Two unequal rooms joined by one door

The hard box 0 < x < 9, 0 < y < 9 has a thin hard wall at x = 5, open for 0 < y < 8. Bound the lowest levels of the continuum −∇².

Bounds, including those on the lowest level's shift, are rounded outwards (lower ones down, upper ones up). Gaps, percentages and the shift come from the printed numbers.

Without the wall, the first levels are 2π²/81 = 0.2437 and 5π²/81 = 0.6092. With the door shut, the first is 106π²/2025 = 0.51663. At energy E, the mode sin qy with q = mπ/9 has κ = √(q² − E), and with unit value at the wall and zero at both ends, its slope drops there by D = κ(coth 5κ + coth 4κ).

Weinstein's method lowers the levels by relaxing ψ = 0 on the wall to the single condition ∫gψ dy = 0. Take g = 6 on (8, 8.25) and 1 on (8.25, 9), so that G = ∫g sin qy dy = [6 cos(8q) − 5 cos(33q/4) − cos(9q)]/q. At E = 0.251:

m | κ | D | G | G²/D ≤
1 | 0.359379i | −0.03448 | 0.5485 | −8.725
2 | 0.4862 | 1.000 | −1.051 | 1.105
3 | 0.91958 | 1.8405 | 1.4663 | 1.169
4 | 1.303285 | 2.60665 | −1.76049 | 1.190
5 | 1.672 | 3.344 | 1.911 | 1.093
6 | 2.0336 | 4.067 | −1.9099 | 0.897
7 | 2.3915 | 4.783 | 1.761 | 0.649
8 | 2.747 | 5.494 | −1.482 | 0.400
9 | 3.1014 | 6.203 | 1.103 | 0.197
10 | 3.4545 | 6.909 | −0.661 | 0.064

The later terms add at most 1.196, for a total of at most −0.765. A negative total means that the constraint removes the one level below E, so λ₁ ≥ 0.251. From above, let ψ solve −∇²ψ = Eψ in each room. Across the door it is piecewise linear, with 0 at the ends and 3 at 4 and 1 at 7.5. Its transform is F = [37/28 sin(4q) + 10/7 sin(15q/2) − 2 sin(8q)]/q². At E = 0.259:

m | κ | D | F | F²D ≤
1 | 0.370342i | −0.07365 | 10.9285 | −8.796
2 | 0.4779 | 0.9853 | 1.0266 | 1.039
3 | 0.9152 | 1.832 | −1.3203 | 3.194
4 | 1.30021 | 2.601 | −0.060 | 0.010
5 | 1.6695 | 3.339 | −0.133 | 0.060
6 | 2.0316 | 4.063 | 0.6558 | 1.748
7 | 2.390 | 4.780 | −0.4107 | 0.807
8 | 2.746 | 5.492 | 0.079 | 0.035
9 | 3.100 | 6.200 | −0.1447 | 0.130
10 | 3.4534 | 6.907 | 0.152 | 0.160

The later terms add at most 1.111, for a total of at most −0.502. This has the sign of ∫|∇ψ|² − Eψ², so λ₁ ≤ 0.259. With several functions of each kind the sums become matrices, whose negative eigenvalues count the levels. The first row below starts afresh, with a constant g on each piece of wall and a single hat function in each door, and later rows subdivide these, most finely near the wall's tips.

functions g, ψ | λ₁ | λ₂ | λ₃ | λ₄ | λ₁'s gap/shift | time
1, 1 | 0.249 to 0.267 | 0.6092 to 0.6108 | 0.633 to 0.880 | 0.97 to 1.09 | 6.8% | 0.1 s
3, 3 | 0.2517 to 0.2577 | 0.6092 to 0.6106 | 0.639 to 0.769 | 0.977 to 1.004 | 2.3% | 80 ms
6, 7 | 0.25210 to 0.25297 | 0.6092 to 0.6096 | 0.6407 to 0.6502 | 0.9779 to 0.9795 | 0.33% | 0.1 s
13, 15 | 0.252222 to 0.252320 | 0.6092 to 0.6093 | 0.6411 to 0.6424 | 0.9780 to 0.9782 | 0.037% | 0.2 s

The shift of λ₁ from the shut room is 0.2643 to 0.2645, and the table divides by the first. That is 97% of what removing the wall would give, with 89% of it open.